Ground-state bootstrap of a circuit of four Josephson junctions on three islands

Superconducting islands 1, 2 and 3 and the ground, 0, are joined by the junctions 1–2, 2–0, 2–3 (area 0.5, flux phase π) and 3–0. A junction of the default area, 1, has capacitance C and Josephson energy 10, in units of e²/2C. A further capacitance 0.5C joins each of 1–0, 2–0 and 3–0. H = 4nᵀc⁻¹n + V, where c is the capacitance matrix in units of C, nⱼ = −i ∂/∂φⱼ counts Cooper pairs, with no cut-off, and
  V = −10 cos φ₂ − 10 cos φ₃ − 10 cos(φ₁ − φ₂) + 5 cos(φ₂ − φ₃).
Bound the ground energy E₀ on both sides.

Bounds, including derived ones, are rounded outwards (lower ones down, upper ones up). Gaps and growth factors come from the printed numbers.

Here c = [1.5, −1, 0; −1, 3, −0.5; 0, −0.5, 2], so the charging energy is (184n₁² + 128n₁n₂ + 32n₁n₃ + 96n₂² + 48n₂n₃ + 112n₃²)/53. The ground state is invariant under (φ₁, φ₂, φ₃) → (−φ₁, −φ₂, −φ₃). For an angle θ, write i[H, θ] = 2κm with [θ, m] = i, and V′ = i[m, V]. The stationarity of m sin tθ is the recursion 2κt⟨m cos tθ m⟩ = ⟨V′ sin tθ⟩ − ½κt³⟨cos tθ⟩. For instance, at t = 1:
  θ = φ₁ − φ₂: κ = 152/53, m = (15n₁ − 4n₂ − n₃)/19, V′ = (−40 sin φ₂ − 10 sin φ₃ + 190 sin(φ₁ − φ₂) + 15 sin(φ₂ − φ₃))/19
    ⟨m cos θ m⟩ = (10070 + 2120⟨cos φ₁⟩ − 795⟨cos(φ₁ − φ₃)⟩ − 2888⟨cos(φ₁ − φ₂)⟩ + 530⟨cos(φ₁ − φ₂ + φ₃)⟩ − 530⟨cos(φ₁ − φ₂ − φ₃)⟩ − 2120⟨cos(φ₁ − 2φ₂)⟩ − 10070⟨cos(2φ₁ − 2φ₂)⟩ + 795⟨cos(φ₁ − 2φ₂ + φ₃)⟩)/11552
  θ = φ₂: κ = 96/53, m = (8n₁ + 12n₂ + 3n₃)/12, V′ = (120 sin φ₂ + 30 sin φ₃ − 40 sin(φ₁ − φ₂) − 45 sin(φ₂ − φ₃))/12
    ⟨m cos θ m⟩ = (6360 + 2120⟨cos φ₁⟩ − 1152⟨cos φ₂⟩ − 2385⟨cos φ₃⟩ − 6360⟨cos 2φ₂⟩ − 1590⟨cos(φ₂ + φ₃)⟩ + 1590⟨cos(φ₂ − φ₃)⟩ − 2120⟨cos(φ₁ − 2φ₂)⟩ + 2385⟨cos(2φ₂ − φ₃)⟩)/4608

For a real periodic F, H is the local energy ε = (H exp F)/exp F plus a positive form in the operators ∂ⱼ − ∂ⱼF. Take
  F = 1.2 cos φ₂ + 1.3 cos φ₃ + 1.1 cos(φ₁ − φ₂) − 0.4 cos(φ₂ − φ₃)
  ∂₁F = −1.1 sin(φ₁ − φ₂)
  ∂₂F = −1.2 sin φ₂ + 1.1 sin(φ₁ − φ₂) + 0.4 sin(φ₂ − φ₃)
  ∂₃F = −1.3 sin φ₃ − 0.4 sin(φ₂ − φ₃)
  ε = (−6713 − 1056 cos φ₁ − 9226 cos φ₂ − 8746 cos φ₃ + 264 cos(φ₁ − φ₃) − 9070 cos(φ₁ − φ₂) + 1728 cos 2φ₂ + 936 cos(φ₂ + φ₃) + 4089 cos(φ₂ − φ₃) + 2366 cos 2φ₃ − 286 cos(φ₁ − φ₂ + φ₃) + 286 cos(φ₁ − φ₂ − φ₃) + 1056 cos(φ₁ − 2φ₂) − 864 cos(2φ₂ − φ₃) − 1144 cos(φ₂ − 2φ₃) + 2299 cos(2φ₁ − 2φ₂) − 264 cos(φ₁ − 2φ₂ + φ₃) + 320 cos(2φ₂ − 2φ₃))/1325
A sum of squares proves ε ≥ −18.6, so E₀ ≥ −18.6.

At level L, an operator O combines products of up to L of V's exponentials, and of up to L − 1 with one nⱼ. Every state has ⟨O†O⟩ ≥ 0, and the ground state is stationary and has ⟨O†[H, O]⟩ ≥ 0 too. The least and greatest ⟨H⟩ that they allow bound E₀, by exactly checked semidefinite duals. The gap is from the lower bound to the best trial energy, relative to the zero-point energy, E₀ − min V ≈ 7.81.

L | operators | lower, from ⟨O†O⟩ alone | lower | upper | gap | seconds
1 | 12 | −18.07 | −17.89 | none | 0.090 | 0.1
2 | 62 | −17.246 | −17.203 | −15.41 | 0.0020 | 6

Trial states give E₀ ≤ −15.47 (a product state) and E₀ ≤ −17.187 (all |nⱼ| ≤ 9). With constraints left out at level 2:

restriction | lower | distance from the best trial energy grows by
⟨O†[H, O]⟩ ≥ 0 only at level 1, stationarity kept | −17.244 | ×3.6
no product of two exponentials | −17.276 | ×5.6
no new operator uses φ₁ − φ₂ | −17.47 | ×18
no new operator uses φ₂ | −17.244 | ×3.6
no new operator uses φ₂ − φ₃ | −17.211 | ×1.5

The constraints bound other means too. The last two columns are uncertified.

mean of | certified at level 2, with ⟨H⟩ ≤ the trial energy | an optimum of ⟨O†O⟩ ≥ 0 at level 1 | product state
cos(φ₁ − φ₂) | [0.8073, 0.8127] | 0.81 | 0.67
cos φ₂ | [0.7816, 0.7910] | 0.77 | 0.87
cos(φ₂ − φ₃) | [0.524, 0.539] | 0.44 | 0.68
cos φ₃ | [0.759, 0.772] | 0.75 | 0.78
n₁² | [0.595, 0.613] | 0.49 | 0.49
n₁n₂ | [−0.538, −0.522] | −0.43 | 0 within 10⁻⁴
n₃² | [0.485, 0.516] | 0.39 | 0.50

The mean of 5 cos(φ₂ − φ₃) is provably positive, so that term is frustrated. O = −sin φ₂ + 0.8 sin φ₃ − 0.2 sin(φ₁ − φ₂) − 0.3 sin(φ₂ − φ₃) has zero mean, ⟨O[H, O]⟩ ≤ 2.608 and ⟨O²⟩ ≥ 0.968, so E₁ − E₀ ≤ 2.695 (diagonalization gives 2.408). With a flux phase of 0 on junction 2–3 instead, level 2 and a trial state put E₀ in [−24.4045, −24.3963], lower by at least 7.19.